Overlapping pair projectors on two fused pentagons

Each site has d states, and Pᵢⱼ projects two sites on the pair state (i,j) = Σₖ|kk⟩/√d. Enclose the lowest eigenvalue E₀ of
  (a) H = −4P₁₂ − 4P₁₅ − 2P₁₈ − 4P₂₃ − 4P₃₄ − 4P₄₅ − 2P₅₆ − 3P₆₇ − 3P₇₈, with d = 3
  (b) H = −P₁₂ − 2P₁₅ − 2P₁₈ − 2P₂₃ − 2P₃₄ − 3P₄₅ − P₅₆ − 3P₆₇ − P₇₈, with d = 3
  (c) H = −2P₁₂ − 2P₁₅ − 3P₁₈ − 2P₂₃ − 2P₃₄ − 2P₄₅ − 3P₅₆ − 2P₆₇ − 2P₇₈, with d = 4

Bounds, including intermediate ones, are rounded outwards (lower ones down, upper ones up). Percentages come from the rounded numbers as printed.

(a) Giving each term its own lowest eigenvalue, E₀ ≥ −30. Two projectors that share a site obey PP′P = P/d², so their ranges overlap by 1/d. Divide each bond's coupling into weights w for its two ends. Around one site, Σ wP is then at most the top eigenvalue of the Gram matrix with diagonal w and other entries √(ww′)/d. That matrix is diagonal plus rank one, so a number λ, no less than any w, is at least that eigenvalue if Σ w/(dλ − (d − 1)w) ≤ 1. Split −H into the left sides of
  (5/2)P₁₂ + 2P₁₅ + 2P₁₈ ≤ 3.65, as 2.5/5.95 + 2/6.95 + 2/6.95 ≤ 0.9958
  (3/2)P₁₂ + (3/2)P₂₃ ≤ 2, as 1.5/3 + 1.5/3 = 1
  (5/2)P₂₃ + (5/2)P₃₄ ≤ 10/3, as 2.5/5 + 2.5/5 = 1
  (3/2)P₃₄ + (3/2)P₄₅ ≤ 2, as 1.5/3 + 1.5/3 = 1
  2P₁₅ + (5/2)P₄₅ + 2P₅₆ ≤ 3.65, as 2/6.95 + 2.5/5.95 + 2/6.95 ≤ 0.9958
  3P₆₇ + 3P₇₈ ≤ 4, as 3/6 + 3/6 = 1
So E₀ ≥ −559/30 ≥ −18.6334.

For an upper bound, take 2a + b + c with a = (1,2)(3,4)(5,6)(7,8), b = (1,2)(3,6)(4,5)(7,8), c = (1,5)(2,6)(3,4)(7,8). Two such products, drawn together, form loops, and overlap by d^(loops − pairs). Pᵢⱼ multiplies that by 1 if i and j are an odd number of steps apart on a loop, by 1/d if an even number, and by 1/d² if on different loops. So
  ⟨a|H|a⟩ = −(13 + 17/9) = −134/9
  ⟨a|b⟩ = 1/3, ⟨a|H|b⟩ = −(1/3)(17 + 13/9) = −166/27
  ⟨a|c⟩ = 1/3, ⟨a|H|c⟩ = −(1/3)(17 + 13/9) = −166/27
  ⟨b|H|b⟩ = −(11 + 19/9) = −118/9
  ⟨b|c⟩ = 1/9, ⟨b|H|c⟩ = −(1/9)(21 + 4/3 + 5/9) = −206/81
  ⟨c|H|c⟩ = −(11 + 19/9) = −118/9
and ⟨H⟩ = [4·(−134/9) + 4·(−166/27) + 4·(−166/27) − 118/9 + 2·(−206/81) − 118/9]/[4 + 4·(1/3) + 4·(1/3) + 1 + 2·(1/9) + 1] = −709/45 ≤ −15.7555.

Hence −18.6334 ≤ E₀ ≤ −15.7555, a gap of 23% of the trial energy's depth below the spectrum's mean (at −10/3). Numerically (uncertified) E₀ ≈ −17.1529, so the lower bound has 51% of the slack.

(b) Term by term, E₀ ≥ −17. Split −H into the left sides of
  P₁₂ + P₁₅ + 2P₁₈ ≤ 2.42, as 1/5.26 + 1/5.26 + 2/3.26 ≤ 0.9938
  2P₂₃ + (3/2)P₃₄ ≤ 2.38, as 2/3.14 + 1.5/4.14 ≤ 0.9993
  (1/2)P₃₄ + P₄₅ ≤ 1.1, as 0.5/2.3 + 1/1.3 ≤ 0.9867
  P₁₅ + 2P₄₅ + (1/2)P₅₆ ≤ 2.28, as 1/4.84 + 2/2.84 + 0.5/5.84 ≤ 0.9965
  (1/2)P₅₆ + P₆₇ ≤ 1.1, as 0.5/2.3 + 1/1.3 ≤ 0.9867
  2P₆₇ + P₇₈ ≤ 2.19, as 2/2.57 + 1/4.57 ≤ 0.9971
So E₀ ≥ −11.47.

For an upper bound, take 4a + b with a = (1,8)(2,3)(4,5)(6,7), b = (1,5)(2,3)(4,8)(6,7). So
  ⟨a|H|a⟩ = −(10 + 7/9) = −97/9
  ⟨a|b⟩ = 1/3, ⟨a|H|b⟩ = −(1/3)(12 + 5/9) = −113/27
  ⟨b|H|b⟩ = −(7 + 10/9) = −73/9
and ⟨H⟩ = [16·(−97/9) + 8·(−113/27) − 73/9]/[16 + 8·(1/3) + 1] = −5779/531 ≤ −10.8832.

Hence −11.47 ≤ E₀ ≤ −10.8832, a gap of 6.5% of the trial energy's depth below the spectrum's mean (at −17/9). Numerically E₀ ≈ −11.0943, so the lower bound has 64% of the slack.

(c) Term by term, E₀ ≥ −20. Split −H into the left sides of
  2P₁₂ + P₁₅ + 2P₁₈ ≤ 2.66, as 2/4.64 + 1/7.64 + 2/4.64 ≤ 0.9930
  2P₂₃ + 2P₃₄ ≤ 2.5, as 2/4 + 2/4 = 1
  P₁₅ + 2P₄₅ + 2P₅₆ ≤ 2.66, as 1/7.64 + 2/4.64 + 2/4.64 ≤ 0.9930
  P₅₆ + P₆₇ ≤ 1.25, as 1/2 + 1/2 = 1
  P₆₇ + P₇₈ ≤ 1.25, as 1/2 + 1/2 = 1
  P₁₈ + P₇₈ ≤ 1.25, as 1/2 + 1/2 = 1
So E₀ ≥ −11.57.

For an upper bound, take 2a + b + c with a = (1,2)(3,4)(5,6)(7,8), b = (1,8)(2,7)(3,4)(5,6), c = (1,8)(2,3)(4,5)(6,7). So
  ⟨a|H|a⟩ = −(9 + 11/16) = −155/16
  ⟨a|b⟩ = 1/4, ⟨a|H|b⟩ = −(1/4)(12 + 8/16) = −25/8
  ⟨a|c⟩ = 1/64, ⟨a|H|c⟩ = −(1/64)(18 + 2/4) = −37/128
  ⟨b|H|b⟩ = −(8 + 12/16) = −35/4
  ⟨b|c⟩ = 1/16, ⟨b|H|c⟩ = −(1/16)(14 + 6/16) = −115/128
  ⟨c|H|c⟩ = −(9 + 11/16) = −155/16
and ⟨H⟩ = [4·(−155/16) + 4·(−25/8) + 4·(−37/128) − 35/4 + 2·(−115/128) − 155/16]/[4 + 4·(1/4) + 4·(1/64) + 1 + 2·(1/16) + 1] = −4649/460 ≤ −10.1065.

Hence −11.57 ≤ E₀ ≤ −10.1065, a gap of 17% of the trial energy's depth below the spectrum's mean (at −5/4).